A correlation in the repulsive lattice gas on a two-dimensional net with coordination 4 and 6

The infinite net has sites A and B in each cell (x,y). The bonds are A–A(0,1), A–B(0,−1), A–B(0,1), A–B(−1,−1), A–B(−1,1) and their translates, where a bare letter means cell 0. Each site holds n = 0 or 1 particles. The Boltzmann weight has a factor (2/3)^(nᵢnⱼ) for each bond. Bound ⟨nᵢnⱼ⟩ on sites A and B(0,1), averaged over the lattice's symmetries, in any periodic Gibbs state.

Bounds are rounded outwards (lower ones down, upper ones up), and the gaps between them come from the printed numbers.

Averaging over lattice symmetries keeps a state Gibbs. In a Gibbs state any finite set of free sites has Boltzmann probabilities given its boundary (the Dobrushin–Lanford–Ruelle equations), but the boundary's distribution is unknown. So any quantity's average lies between its least and greatest conditional mean, and terms that average to zero by symmetry may be added to it first. The tables give these conditional means, with one boundary state for each distinct row of means, and in each ⟨X⟩ is the wanted average.

Let site 0 = A be free, with the boundary 1 = A(0,1), 2 = A(0,−1), 3 = B(0,−1), 4 = B(0,1), 5 = B(−1,−1), 6 = B(−1,1). Take X = (n₀n₃ + n₀n₄ + n₀n₅ + n₀n₆)/4, Y = n₀ and V = (n₁ + n₂)/2. By symmetry ⟨Y⟩ = ⟨V⟩.
boundary | odds 0:1 | X | Y | V | X − (1/13)(Y − V)
000000 | 1:1 | 0 | 1/2 | 0 | −0.038
000001 | 3:2 | 1/10 | 2/5 | 0 | 0.069
000011 | 9:4 | 2/13 | 4/13 | 0 | 0.130
000111 | 27:8 | 6/35 | 8/35 | 0 | 0.154
001111 | 81:16 | 16/97 | 16/97 | 0 | 0.152
010000 | 3:2 | 0 | 2/5 | 1/2 | 0.008
010001 | 9:4 | 1/13 | 4/13 | 1/2 | 0.092
010011 | 27:8 | 4/35 | 8/35 | 1/2 | 0.135
010111 | 81:16 | 12/97 | 16/97 | 1/2 | 0.149
011111 | 243:32 | 32/275 | 32/275 | 1/2 | 0.146
110000 | 9:4 | 0 | 4/13 | 1 | 0.053
110001 | 27:8 | 2/35 | 8/35 | 1 | 0.116
110011 | 81:16 | 8/97 | 16/97 | 1 | 0.147
110111 | 243:32 | 24/275 | 32/275 | 1 | 111/715
111111 | 729:64 | 64/793 | 64/793 | 1 | 0.151
X is least at 000000, 010000 and 110000, so ⟨X⟩ ≥ 0. X − (1/13)(Y − V) is greatest at 110111, so ⟨X⟩ ≤ 111/715.

Using every such identity gives a linear program for the boundary states' probabilities. Each row below adds one set of free sites, which replaces any that it contains. Gaps are relative to |⟨nᵢnⱼ⟩|, which is 0.0964 at the last row's midpoint.
region added | unknowns | ⟨nᵢnⱼ⟩ ≥ | ⟨nᵢnⱼ⟩ ≤ | gap | time
each single site | 31 | 0.053 | 0.111 | 60% | <0.01 s
B(−1,−1), A | 256 | 0.0915 | 0.1008 | 9.6% | 0.04 s
A, A(0,1) | 544 | 0.0915 | 0.1008 | 9.6% | 0.2 s
B(−1,−1), A, B(−1,1) | 560 | 0.0929 | 0.1000 | 7.4% | 0.1 s
B(−1,−1), B(0,−1), A | 848 | 0.0937 | 0.0992 | 5.7% | 0.6 s
B(−1,−1), B(0,−1), A, B(−1,1) | 1,312 | 0.0941 | 0.0986 | 4.7% | 4 s
B(−1,−1), B(0,−1), A, B(−1,1), B(0,1) | 600 | 0.0941 | 0.0986 | 4.7% | 0.2 s

In row 2, the range is [0.0178, 0.1819] from one region and its own symmetries alone, [0.0875, 0.1228] with identities between single sites and [0.0908, 0.1010] with those between pairs. With the weight (2/3)^(nᵢnⱼ) changed to w^(nᵢnⱼ), row 2 gives [0.0221, 0.0365] at w = 1/3, [0.0492, 0.0632] at w = 1/2, [0.1402, 0.1445] at w = 4/5 and [0.1755, 0.1773] at w = 7/8.